Lowest energy at 6 flux quanta per cell in a hexagonal lattice with plane group p6

A spinless charge in the infinite plane has H = (−i∇ − A)² + V, with

V = −0.6 C₁ − 0.5 C₂
C₁ = cos 2x + cos 2y + cos(2x − 2y)
C₂ = cos(3x − 2y) + cos(2x + y) + cos(x − 3y)

The coordinates are the phases bᵢ·r of the cell's reciprocal basis, so ∇² = ∂x² + ∂x∂y + ∂y², with energies in units of ħ²b₁²/2m. Reciprocal vectors G = (h, j) have integer entries, and |G|² = h² + hj + j². Lengths are in units of 1/b₁. The field B = curl A is uniform, and B times the cell's area is 2π × 6. Bound the bottom E₀ of the spectrum.

Bounds are rounded outwards (lower ones down, upper ones up) unless marked ≈, and the factors exp(−X/2) and √(1 − exp(−X)) below are rounded up. Percentages come from the printed numbers.

The cell's area is 4π²/√0.75, so B ≈ 0.82699, and without V the Landau levels are (2n + 1)B. Term by term, V ≥ v = −(0.6×3 + 0.5×3) = −3.3. Hence E₀ ≥ B + v ≥ −2.474. By the diamagnetic inequality, E₀ is also at least its value with no field, which plane waves put above −0.235. To mix the two, let K = (−i∇ − A)² ≥ B and write H = 0.2K + (0.8K + V). The bracket is at least the bottom of −0.8∇² + V, which plane waves put above −0.337. So E₀ ≥ 0.2B − 0.337 ≥ −0.172, better than either.

Let P project on the lowest Landau level. It turns a wave exp(iG·r) into exp(−X/2) times a unitary, with X = |G|²/2B. These are the waves of V and V²:

wave | G² | sum of coefficients' sizes ≤ | X | exp(−X/2) ≤
C₁ | 4 | 3 | 2.418 | 0.299
C₂ | 7 | 3 | 4.232 | 0.121
C₃ = cos x + cos y + cos(x − y) | 1 | 3 | 0.6046 | 0.740
C₄ = cos(2x − y) + cos(x − 2y) + cos(x + y) | 3 | 3 | 1.814 | 0.404
C₅ = cos 3x + cos 3y + cos(3x − 3y) | 9 | 3 | 5.44 | 0.066
C₆ = cos(4x − 2y) + cos(2x − 4y) + cos(2x + 2y) | 12 | 3 | 7.26 | 0.027
C₇ = cos(4x − y) + cos(3x − 4y) + cos(x + 3y) | 13 | 3 | 7.86 | 0.020
C₈ = cos 4x + cos 4y + cos(4x − 4y) | 16 | 3 | 9.67 | 0.008
C₉ = cos(5x − 2y) + cos(3x − 5y) + cos(2x + 3y) | 19 | 3 | 11.5 | 0.004
C₁₀ = cos(5x − y) + cos(4x − 5y) + cos(x + 4y) | 21 | 3 | 12.7 | 0.002
C₁₁ = cos(5x − 4y) + cos(4x + y) + cos(x − 5y) | 21 | 3 | 12.7 | 0.002
C₁₂ = cos(6x − 4y) + cos(4x + 2y) + cos(2x − 6y) | 28 | 3 | 16.9 | 0.001

So ‖PVP‖ ≤ 1.8×0.299 + 1.5×0.121 = 0.7197. Each wave leaks out of the level with amplitude √(1 − exp(−X)), so the squared coupling to higher levels is at most (1.8×0.955 + 1.5×0.993)² ≤ 10.30. It's also at most ‖PV²P‖, and
V² = 0.915 + 0.36 C₁ + 0.25 C₂ + 0.3 C₃ + 0.3 C₄ + 0.3 C₅ + 0.36 C₆ + 0.3 C₇ + 0.18 C₈ + 0.3 C₉ + 0.25 C₁₀ + 0.3 C₁₁ + 0.125 C₁₂
makes that at most 0.915 + 1.08×0.299 + 0.75×0.121 + 0.9×0.74 + 0.9×0.404 + 0.9×0.066 + 1.08×0.027 + 0.9×0.02 + 0.54×0.008 + 0.9×0.004 + 0.75×0.002 + 0.9×0.002 + 0.375×0.001 ≤ 2.48. The two blocks of H are at least B − 0.7197 ≥ 0.1072 and 3B + v ≥ −0.8191. The 2×2 matrix with that diagonal and squared coupling 2.48 gives E₀ ≥ −1.998, which is no improvement. From above, the level's Gaussian state damps each wave by exp(−X). Centred at (0, 0)π, where C₁ ≈ 3.000 and C₂ ≈ 3.000, it gives E₀ ≤ 0.645.

The unitaries for (1, 0) and (0, 1) commute up to exp(±2πi × 1/6), so they reduce to 6×6 clock and shift matrices, times phases exp(iθ₁) and exp(iθ₂). Now let P keep N levels. At each θ, Ritz's method gives an upper bound. Any E < (2N + 1)B + v is a lower one if no eigenvalue falls below it on subtracting [PV²P − (PVP)²]/[(2N + 1)B + v − E] (Schur). The best state's energy is stationary in θ, so a grid of half-spacing δ misses it by at most ½Σ|V(G)|(|h| + |j|)²δ² ≈ 19.7δ², an allowance that the lower bounds include.

N | (2N + 1)B + v | E₀ ≥ | E₀ ≤ | width/(B − E₀) | allowance for θ | time
1 | −0.82 | −1.577 | 0.507 | 300% | 0.017 | 0.4 s
2 | 0.83 | −0.678 | 0.472 | 165% | 0.017 | 0.4 s
4 | 4.14 | 0.015 | 0.241 | 32% | 0.0019 | 5.2 s
8 | 10.76 | 0.124 | 0.142 | 2.6% | 0.0019 | 10 s
14 | 20.68 | 0.1291 | 0.1315 | 0.35% | 0.0019 | 18 s

So 0.1291 ≤ E₀ ≤ 0.1315, and the lattice lowers the energy by between 0.6954 and 0.6979. The table's percentages take B − E₀ as 0.6954. The lowest level's upper bound alone finds 46% of the proved 0.6954. At other fields:

flux quanta | B | E₀ | B − E₀
0 | 0 | [−0.235, −0.234] | [0.234, 0.235]
3 | 0.4135 | [−0.043, −0.032] | [0.445, 0.457]
6 | 0.82699 | [0.1291, 0.1315] | [0.6954, 0.6979]
12 | 1.65399 | [0.532, 0.533] | [1.120, 1.122]